Randomly frozen atoms in a harmonic chain with third neighbours: the zero-point energy

Atoms of mass 1 on the infinite chain with third neighbours (short bonds join i to i + 1, and long bonds i to i + 3) have one displacement x each. A site has 2 short bonds and 2 long bonds. A bond costs ½K(x_i − x_j)², with K = 4 (short) and 1 (long). Independently, with probability 1/2, each atom is frozen in place.
Bound the quantum ground-state energy per atom, e, with ħ = 1.

Bounds and ranges, including those in percent, are rounded outwards (lower ends down, upper ends up). Gaps and other percentages come from the printed bounds.

Let ξ = 1 or 0 be the factor on an atom's inverse mass, so that ξ_k = ⟨ξᵏ⟩ = 1/2 for every k ≥ 1. With D the force-constant matrix in mass-weighted coordinates, e = ½ tr √D per atom. This is 1.476325 to 1.476392 if every ξ = 1, and 0 if every ξ = 0. It is jointly concave in the ξ's and, as a trace norm, jointly convex in their square roots. By Jensen's inequality, the uniform crystal with ξ = 1/2 gives e ≤ 1.044, and that with ξ = 1/4 = ⟨√ξ⟩² gives e ≥ 0.738. The latter is also the energy of two pure domains, up to rounding.

At most μ₀ = 1/2 mode per atom can have ω > 0. The moments μ_k = tr Dᵏ per atom are sums over closed walks on the atoms. Staying has the weight 10/m, and stepping along a bond −K/m. Using one atom j times brings a factor ξ_j:
μ₁ = 10ξ₁ = 5
μ₂ = 100ξ₂ + 34ξ₁² = 117/2
μ₃ = 1000ξ₃ + 1020ξ₁ξ₂ = 755
μ₄ = 10000ξ₄ + 13600ξ₁ξ₃ + 7314ξ₂² + 1284ξ₁²ξ₂ + 640ξ₁⁴ = 10429
μ₅ = 100000ξ₅ + 170000ξ₁ξ₄ + 195700ξ₂ξ₃ + 32100ξ₁²ξ₃ + 32100ξ₁ξ₂² + 32000ξ₁³ξ₂ = 151450

Now 2e sums ω over the modes, and μ_k sums ω²ᵏ. By Hölder's inequality, e ≤ ½√(μ₀μ₁) ≤ 0.7906 and e ≥ ½√(μ₁³/μ₂) ≥ 0.7308. Polynomials that are nonnegative for ω ≥ 0 and have no odd power beyond ω, summed over the modes, do better:
(ω − 3)²(ω − 4)²(ω² + 14ω + 61) = ω⁶ − 62ω⁴ + 2245ω² − 8232ω + 8784 ≥ 0, so 16464e ≤ 8784μ₀ + 2245μ₁ − 62μ₂ + μ₃, or e ≤ 0.7742.
ω(ω − 3)²(ω − 4)²(61ω³ + 854ω² + 4309ω + 8232) = 61ω⁸ − 3194ω⁶ + 64621ω⁴ − 762480ω² + 1185408ω ≥ 0, so 2370816e ≥ 762480μ₁ − 64621μ₂ + 3194μ₃ − 61μ₄, or e ≥ 0.7623.

Such polynomials with n double roots need the moments up to μ_2n, and the best roots are Gauss nodes. The moments are exact, from an expansion in the fluctuations of ξ with the listed number of terms.
n | μ_2n/μ_(2n−1) | terms | e ≥ | e ≤ | gap/upper bound | seconds from n − 1 to n
2 | 13.8 | 216 | 0.7634 | 0.7728 | 1.2% | 0.003
3 | 15.1 | 1076 | 0.76912 | 0.77119 | 0.27% | 0.004
4 | 15.9 | 4762 | 0.77029 | 0.77097 | 0.088% | 0.01
5 | 16.4 | 19134 | 0.770674 | 0.770895 | 0.029% | 0.03
6 | 16.8 | 74554 | 0.770789 | 0.770880 | 0.012% | 0.1
8 | 17.3 | 1016972 | 0.770855 | 0.770872 | 0.0022% | 3
9 | 17.5 | 3641112 | 0.770863 | 0.770872 | 0.0012% | 12
In all, 0.770863 ≤ e ≤ 0.770872.

The random mixture lies 4.425% to 4.432% above two pure domains. At other probabilities, with n = 8:
probability | μ₁ | μ₂ | e ≥ | e ≤ | excess over domains
0.1 | 9 | 117.54 | 1.34474 | 1.34621 | 1.2% to 1.4%
0.25 | 7.5 | 94.125 | 1.136699 | 1.136997 | 2.65% to 2.69%
0.75 | 2.5 | 27.125 | 0.390667 | 0.390669 | 5.843% to 5.850%
0.9 | 1 | 10.34 | 0.157395 | 0.157396 | 6.607% to 6.614%